Frustrating spins 1/2 on a polyhedron of 10 triangles and 2 pentagons

All 10 sites have spin s = 1/2. H = Σ J Sᵢ·Sⱼ over 20 bonds:
J = 1 on 1–2, 1–6, 2–3, 2–4, 3–5, 4–5, 4–6, 5–9, 5–10, 6–7, 6–9, 7–8, 8–9, 8–10
J = x on 1–4, 3–4, 4–9, 5–6, 7–9, 9–10
As x rises from 0, bound the first point x* at which the ground state's total spin changes.

Bounds are rounded outwards (lower ones down, upper ones up), and the intercepts and slopes of the states' lines are rounded up. Percentages come from the printed bounds.

Write H = A + xB. For x ≤ 0, Lieb–Mattis applies to the sublattices {1,3,4,7,9,10} and {2,5,6,8}, of spins 6×1/2 = 3 and 4×1/2 = 2, so S = 1. Let E be the lowest energy with S = 1, and F that of the other 5 sectors. Certified diagonalization (<0.1 s) gives, at x = 0:
S | multiplets | energy ≥ | slope ⟨B⟩ ≤
0 | 42 | −4.582 | 1.029
1 | 90 | −5.285 | 1.363
2 | 75 | −3.966 | 1.380
3 | 35 | −2.097 | 1.371
4 | 9 | 0.392 | 1.414
The one sector left out has energy ≥ 3.499.

Split B into solvable pieces, with S(…) summing spins:
  0.5 S₄·S(1,3,9) ≥ −0.5×(1/2)×(3/2 + 1) = −0.625; likewise S₉·S(4,7,10)
  0.5 S₄·S(1,3) ≥ −0.5×(1/2)×(1 + 1) = −0.5; likewise S₉·S(7,10)
  S₅·S₆ ≥ −(1/2)×(1/2 + 1) = −0.75
Pairs in several pieces get their full J: 2×0.5 = 1 on 1–4, 4–9 (and pairs equivalent by symmetry). So B ≥ −2×0.625 − 2×0.5 − 0.75 = −3. By Weyl, F ≥ −4.582 − 3x while E's state at x = 0 gives E ≤ −5.284 + 1.363x, so x* ≥ 0.702/4.363 ≥ 0.160.

E and F are concave, so they lie above their chords and below their states' lines ⟨A⟩ + x⟨B⟩. The spin holds while one of E's lines is under F's chords, and has changed once one of F's lines is under E's chords. A coarse scan first finds the spin changed at x = 1, so start there.
x = 1: E ≥ −4.093 with line −3.051 − 1.041x, and F ≥ −4.761 (S = 0) with line −3.754 − 1.006x.
  −5.284 + 1.363x minus F's chord is −0.702 at 0 and 0.84 at 1, so x* ≥ 1×0.702/1.542 ≥ 0.45.
  −3.754 − 1.006x minus E's chord is 1.531 at 0 and −0.667 at 1, so x* ≤ 1×1.531/2.198 ≤ 0.70.
x = 0.6: E ≥ −4.497 with line −5.239 + 1.24x, and F ≥ −4.409 (S = 0) with line −3.993 − 0.692x.
  [0, 0.6] is safe: at worst, at 0.6, −4.495 < −4.409.
  −5.239 + 1.24x minus F's chord is −0.086 at 0.6 and 0.762 at 1, so x* ≥ 0.6 + 0.4×0.086/0.848 ≥ 0.640.
  −3.993 − 0.692x minus E's chord is 0.0888 at 0.6 and −0.592 at 1, so x* ≤ 0.6 + 0.4×0.0888/0.6808 ≤ 0.653.
x = 0.66: E ≥ −4.4225 with line −5.2216 + 1.2109x, and F ≥ −4.4528 (S = 0) with line −3.9429 − 0.7723x.
  −5.2216 + 1.2109x minus F's chord is −0.08606 at 0.6 and 0.030394 at 0.66, so x* ≥ 0.6 + 0.06×0.08606/0.116454 ≥ 0.6443.
  −3.9429 − 0.7723x minus E's chord is 0.09072 at 0.6 and −0.030118 at 0.66, so x* ≤ 0.6 + 0.06×0.09072/0.120838 ≤ 0.6451.

So 0.6443 ≤ x* ≤ 0.6451. The width is 0.12% of the lower end, and Weyl's bound reached 25% of that end. To first order in x, S = 0 would cross at (−4.582 + 5.285)/(1.363 − 1.029) ≈ 2.10. Classical spins start to cant near 0.613. Further diagonalization finds a ground state with S = 0 at x = 0.647, 1, 1.5, 2, 3, 5 and 10.